Building the Kantorovich potential of four electrons on 9 sites of a honeycomb lattice

A finite lattice model has four electrons, at most one per site. Along two unit vectors at 60°, the sites are A (4,0), B (2,1), C (3,1), D (1,2), E (3,2), F (1,3), G (0,4), H (2,4), J (3,4):

      A
   B C
  D   E
   F
  G   H J

The softened Coulomb pair energy 180/(r + 1) is rounded to w = 90, 66, 60, 49, 45, 40, 39, 36 at squared distances r² = 1, 3, 4, 7, 9, 12, 13, 16. The mean occupations are ρ = A 0.1, B 0.2, C 0.2, D 0.3, E 0.3, F 0.5, G 0.9, H 0.6, J 0.9. A plan is a mixture of configurations (lists of occupied sites) with these means, and V is the least mean repulsion of any plan. No quantum state with these occupations has less.

The pair energies are
   B  C  D  E  F  G  H  J
A 66 90 49 66 45 36 40 39
B    90 90 66 66 49 45 39
C       66 90 60 45 49 45
D          60 90 66 49 40
E             66 49 66 60
F                90 66 49
G                   60 45
H                      90

Given any potential u on the sites, call a configuration's repulsion minus its sum of u its net energy. If c is the lowest of the 126 net energies, averaging gives V ≥ c + Σ u_i ρ_i. Start from u = 0. The lowest configuration is ABGJ, so V ≥ c = 66 + 36 + 39 + 49 + 39 + 45 = 274.

If every lowest configuration has at most k electrons in a set S, but ρ(S) > k, raising u on S by δ gains δ(ρ(S) − k), until a fuller configuration ties. Each step scans many sets for an S with a large gain. It lists the configurations that are lowest, then one that ties with them soonest and its present net energy.
1. S = CEFH has ρ = 1.6 but gets none from ABGJ. AEGJ has 1 there, at 295, so δ = 21. Now u = (0, 0, 21, 0, 21, 21, 0, 21, 0), c = 274, V ≥ 307.6.
2. S = BDFGHJ has ρ = 3.4 but gets at most 3 from ABGJ, AEGJ. BGHJ has 4 there, at 328 − 21 = 307, so δ = 33. Now u = (0, 33, 21, 33, 21, 54, 33, 54, 33), c = 175, V ≥ 320.8.
3. S = DEFGHJ has ρ = 3.5 but gets at most 3 from ABGJ, BGHJ. DGHJ has 4 there, at 350 − 33 − 33 − 54 − 33 = 197, so δ = 22. Now u = (0, 33, 21, 55, 43, 76, 55, 76, 55), c = 109, V ≥ 331.8.
4. S = CEFGHJ has ρ = 3.4 but gets 3 from BGHJ, DGHJ. CFGJ has 4 there, at 334 − 21 − 76 − 55 − 55 = 127, so δ = 18. Now u = (0, 33, 39, 55, 61, 94, 73, 94, 73), c = 55, V ≥ 339.
5. S = AEFH has ρ = 1.5 but gets 1 from BGHJ, CFGJ, CGHJ, DGHJ. EFGJ has 2 there, at 359 − 61 − 94 − 73 − 73 = 58, so δ = 3. Now u = (3, 33, 39, 55, 64, 97, 73, 97, 73), c = 52, V ≥ 340.5.
6. S = ABCDEFGH has ρ = 3.1 but gets 3 from BGHJ, CFGJ, CGHJ, DGHJ, EFGJ. DEGH has 4 there, at 350 − 55 − 64 − 73 − 97 = 61, so δ = 9. Now u = (12, 42, 48, 64, 73, 106, 82, 106, 73), c = 25, V ≥ 341.4.
7. S = A has ρ = 0.1 but gets none from BGHJ, CFGJ, CGHJ, DEGH, DGHJ, EFGJ. AFGH has 1 there, at 337 − 12 − 106 − 82 − 106 = 31, so δ = 6. Now u = (18, 42, 48, 64, 73, 106, 82, 106, 73), c = 25, V ≥ 342.
8. S = ABCDEFHJ has ρ = 3.1 but gets 3 from AFGH, AFGJ, BGHJ, CFGJ, CGHJ, DEGH, DGHJ, EFGJ. AFHJ has 4 there, at 329 − 18 − 106 − 106 − 73 = 26, so δ = 1. Now u = (19, 43, 49, 65, 74, 107, 82, 107, 74), c = 22, V ≥ 342.1.

The lowest configurations can now be mixed into ρ, and such a plan attains the bound:
probability | configuration | repulsion | sum of u
0.2 | BGHJ | 49 + 45 + 39 + 60 + 45 + 90 = 328 | 306
0.2 | DGHJ | 66 + 49 + 40 + 60 + 45 + 90 = 350 | 328
0.2 | EFGJ | 66 + 49 + 60 + 90 + 49 + 45 = 359 | 337
0.1 | AFGJ | 45 + 36 + 39 + 90 + 49 + 45 = 304 | 282
0.1 | CFGJ | 60 + 45 + 45 + 90 + 49 + 45 = 334 | 312
0.1 | CFHJ | 60 + 49 + 45 + 66 + 49 + 90 = 359 | 337
0.1 | DEGH | 60 + 66 + 49 + 49 + 66 + 60 = 350 | 328
Hence V = 0.2·328 + 0.2·350 + 0.2·359 + 0.1·304 + 0.1·334 + 0.1·359 + 0.1·350 = 342.1, which is 61.46 below the mean field, Σ_{i<j} w_ij ρ_i ρ_j = 403.56. Relative to that 61.46, the gap was 111% initially, 35% after step 2, 5.0% after step 4, 1.1% after step 6 and 0.16% after step 7.

Since c doesn't depend on ρ, the same u is a tangent bound for every other density:
charge moved | tangent bound | exact | an optimal plan
0.1 from F to D | 342.1 − 0.1·42 = 337.9 | 338.2 | 0.2 BGHJ + 0.2 DGHJ + 0.1 AFGJ + 0.1 CFGJ + 0.1 CFHJ + 0.1 DEGH + 0.1 DEGJ + 0.1 EFGJ
0.2 from F to C | 342.1 − 0.2·58 = 330.5 | 331.1 | 0.2 BGHJ + 0.2 CGHJ + 0.2 DEGJ + 0.1 AFGJ + 0.1 CFGJ + 0.1 CFHJ + 0.1 DEGH
0.4 from J to F | 342.1 + 0.4·33 = 355.3 | 362.3 | 0.2 CFGH + 0.2 EFGJ + 0.1 AFGH + 0.1 BFGH + 0.1 BFGJ + 0.1 DEGH + 0.1 DFGJ + 0.1 DFHJ
0.6 from J to D | 342.1 − 0.6·9 = 336.7 | 358.7 | 0.2 CDGH + 0.2 DEGH + 0.2 DFGJ + 0.1 ADFH + 0.1 BDGH + 0.1 BFGJ + 0.1 DEFG